A ground-state mean from energy bounds: the transverse-field Ising model on an infinite decorated chain of three sites per cell

Each site has a spin ½ with Pauli matrices X, Y, Z, and a string is a product of these. H is the sum of h over all shifts of the site numbers by multiples of 3. Its ground-state energy is e₀ for each copy of h. Enclose ⟨O⟩ in any ground state that those shifts leave unchanged, for
  (a) h = −3Z₁Z₂ − 3Z₁Z₃ − 3Z₂Z₃ − 3Z₃Z₆ − 2X₁ − 2X₂ − 2X₃
    O = Z₁Z₂ + Z₁Z₃ + Z₂Z₃ + Z₃Z₆
  (b) h = −4Z₁Z₂ − 4Z₁Z₃ − 4Z₂Z₃ − 4Z₃Z₆ − X₁ − X₂ − X₃
    O = X₁
  (c) h = −4Z₁Z₂ − 4Z₁Z₃ − 2Z₂Z₃ − 3Z₃Z₆ − 5X₁ − 5X₂ − X₃
    O = X₁ + X₂ + X₃

Bounds are rounded outwards (lower ones down, upper ones up). Percentages come from the rounded numbers as printed.

(a) For an upper bound, take these blocks side by side (unnormalized, with Z = 1 on ↑), repeated every three sites:
  6|↑⟩ + |↓⟩ on site 1, with ⟨X₁⟩ = 12/37, ⟨Z₁⟩ = 35/37
  6|↑⟩ + |↓⟩ on site 2, with ⟨X₂⟩ = 12/37, ⟨Z₂⟩ = 35/37
  7|↑⟩ + |↓⟩ on site 3, with ⟨X₃⟩ = 7/25, ⟨Z₃⟩ = 24/25
A term's mean is the product of its parts' means in the blocks. This gives ⟨h⟩ = −3·(35/37)·(35/37) − 3·(35/37)·(24/25) − 3·(35/37)·(24/25) − 3·(24/25)·(24/25) − 2·(12/37) − 2·(12/37) − 2·(7/25) ≤ −12.7551.

From here on, consider only states that H's shifts leave unchanged, so that a string and its shifts have the same mean. If K = h + λO has ⟨K⟩ ≥ L in every such state, then in a ground state λ⟨O⟩ is at least L minus the trial energy.

For λ = 3/2, K = −(3/2)Z₁Z₂ − (3/2)Z₁Z₃ − (3/2)Z₂Z₃ − (3/2)Z₃Z₆ − 2X₁ − 2X₂ − 2X₃. On any set of mutually anticommuting strings P, Σ⟨P⟩² ≤ 1, because the operator Σ⟨P⟩P has the mean Σ⟨P⟩² and squares to that same number. These inequalities can be added with weights. The weighted sets
  2 × {Z₁Z₂, X₁}
  1 × {Z₁Z₂, X₂}
  2 × {Z₁Z₃, X₁}
  1 × {Z₁Z₃, X₃}
  3 × {Z₂Z₃, X₂}
  3 × {Z₃Z₆, X₃}
add up to 3⟨Z₁Z₂⟩² + 3⟨Z₁Z₃⟩² + 3⟨Z₂Z₃⟩² + 3⟨Z₃Z₆⟩² + 4⟨X₁⟩² + 4⟨X₂⟩² + 4⟨X₃⟩² ≤ 12. By Cauchy–Schwarz, with each squared coupling divided by its coefficient in that sum,
  ⟨K⟩² ≤ 12·((9/4)/3 + (9/4)/3 + (9/4)/3 + (9/4)/3 + 4/4 + 4/4 + 4/4) = 72,
so ⟨O⟩ ≥ (−√72 + 12.7551)/(3/2) ≥ 2.846.

For λ = −4, K = −7Z₁Z₂ − 7Z₁Z₃ − 7Z₂Z₃ − 7Z₃Z₆ − 2X₁ − 2X₂ − 2X₃. The weighted sets
  2 × {Z₁Z₂, X₁}
  1 × {Z₁Z₂, X₂}
  2 × {Z₁Z₃, X₁}
  1 × {Z₁Z₃, X₃}
  3 × {Z₂Z₃, X₂}
  3 × {Z₃Z₆, X₃}
add up to 3⟨Z₁Z₂⟩² + 3⟨Z₁Z₃⟩² + 3⟨Z₂Z₃⟩² + 3⟨Z₃Z₆⟩² + 4⟨X₁⟩² + 4⟨X₂⟩² + 4⟨X₃⟩² ≤ 12. By Cauchy–Schwarz,
  ⟨K⟩² ≤ 12·(49/3 + 49/3 + 49/3 + 49/3 + 4/4 + 4/4 + 4/4) = 820,
so ⟨O⟩ ≤ (√820 − 12.7551)/4 ≤ 3.971.

Hence 2.846 ≤ ⟨O⟩ ≤ 3.971, which is 14% of [−4, 4]. Numerically (uncertified, on a ring of 12 sites) ⟨O⟩ ≈ 3.716.

(b) For an upper bound, take the state, repeated every three sites:
  |↑↑↑⟩ on sites 1, 2 and 3, with ⟨X₁⟩ = ⟨X₂⟩ = ⟨X₃⟩ = 0, ⟨Z₃⟩ = ⟨Z₁Z₂⟩ = ⟨Z₁Z₃⟩ = ⟨Z₂Z₃⟩ = 1
This gives ⟨h⟩ = −4 − 4 − 4 − 4 = −16.

For λ = 1, K = −4Z₁Z₂ − 4Z₁Z₃ − 4Z₂Z₃ − 4Z₃Z₆ − X₂ − X₃. The weighted sets
  1 × {Z₁Z₂, X₂}
  1 × {Z₁Z₃, X₃}
  1 × {Z₂Z₃, X₂}
  1 × {Z₃Z₆, X₃}
add up to ⟨Z₁Z₂⟩² + ⟨Z₁Z₃⟩² + ⟨Z₂Z₃⟩² + ⟨Z₃Z₆⟩² + 2⟨X₂⟩² + 2⟨X₃⟩² ≤ 4. By Cauchy–Schwarz,
  ⟨K⟩² ≤ 4·(16 + 16 + 16 + 16 + 1/2 + 1/2) = 260,
so ⟨O⟩ ≥ (−√260 + 16) ≥ −0.125.

For λ = −2, K = −4Z₁Z₂ − 4Z₁Z₃ − 4Z₂Z₃ − 4Z₃Z₆ − 3X₁ − X₂ − X₃. The weighted sets
  1 × {Z₁Z₂, X₁}
  1 × {Z₁Z₃, X₁}
  1 × {Z₂Z₃, X₂}
  1 × {Z₃Z₆, X₃}
add up to ⟨Z₁Z₂⟩² + ⟨Z₁Z₃⟩² + ⟨Z₂Z₃⟩² + ⟨Z₃Z₆⟩² + 2⟨X₁⟩² + ⟨X₂⟩² + ⟨X₃⟩² ≤ 4. By Cauchy–Schwarz,
  ⟨K⟩² ≤ 4·(16 + 16 + 16 + 16 + 9/2 + 1 + 1) = 282,
so ⟨O⟩ ≤ (√282 − 16)/2 ≤ 0.397.

Hence −0.125 ≤ ⟨O⟩ ≤ 0.397, which is 26% of [−1, 1]. Numerically ⟨O⟩ ≈ 0.125.

(c) For an upper bound, take the state, repeated every three sites:
  2|↑↑↓⟩ + 2|↑↓↓⟩ + 3|↓↑↓⟩ + 7|↓↓↓⟩ on sites 1, 2 and 3, with ⟨X₁⟩ = ⟨Z₁Z₂⟩ = ⟨Z₂Z₃⟩ = 20/33, ⟨X₂⟩ = ⟨Z₁Z₃⟩ = 25/33, ⟨X₃⟩ = 0, ⟨Z₃⟩ = −1
This gives ⟨h⟩ = −4·(20/33) − 4·(25/33) − 2·(20/33) − 3·(−1)·(−1) − 5·(20/33) − 5·(25/33) = −544/33 ≤ −16.4848.

For λ = 3/2, K = −4Z₁Z₂ − 4Z₁Z₃ − 2Z₂Z₃ − 3Z₃Z₆ − (7/2)X₁ − (7/2)X₂ + (1/2)X₃. The weighted sets
  2 × {Z₁Z₂, X₁}
  6 × {Z₁Z₂, X₂}
  8 × {Z₁Z₃, X₁}
  4 × {Z₂Z₃, X₂}
  5 × {Z₃Z₆, X₃}
add up to 8⟨Z₁Z₂⟩² + 8⟨Z₁Z₃⟩² + 4⟨Z₂Z₃⟩² + 5⟨Z₃Z₆⟩² + 10⟨X₁⟩² + 10⟨X₂⟩² + 5⟨X₃⟩² ≤ 25. By Cauchy–Schwarz,
  ⟨K⟩² ≤ 25·(16/8 + 16/8 + 4/4 + 9/5 + (49/4)/10 + (49/4)/10 + (1/4)/5) = 465/2,
so ⟨O⟩ ≥ (−√(465/2) + 16.4848)/(3/2) ≥ 0.824.

For λ = −3, K = −4Z₁Z₂ − 4Z₁Z₃ − 2Z₂Z₃ − 3Z₃Z₆ − 8X₁ − 8X₂ − 4X₃. The weighted sets
  1 × {Z₁Z₂, X₁}
  3 × {Z₁Z₂, X₂}
  4 × {Z₁Z₃, X₁}
  2 × {Z₂Z₃, X₂}
  3 × {Z₃Z₆, X₃}
add up to 4⟨Z₁Z₂⟩² + 4⟨Z₁Z₃⟩² + 2⟨Z₂Z₃⟩² + 3⟨Z₃Z₆⟩² + 5⟨X₁⟩² + 5⟨X₂⟩² + 3⟨X₃⟩² ≤ 13. By Cauchy–Schwarz,
  ⟨K⟩² ≤ 13·(16/4 + 16/4 + 4/2 + 9/3 + 64/5 + 64/5 + 16/3) = 8567/15,
so ⟨O⟩ ≤ (√(8567/15) − 16.4848)/3 ≤ 2.472.

Hence 0.824 ≤ ⟨O⟩ ≤ 2.472, which is 27% of [−3, 3]. Numerically ⟨O⟩ ≈ 1.446.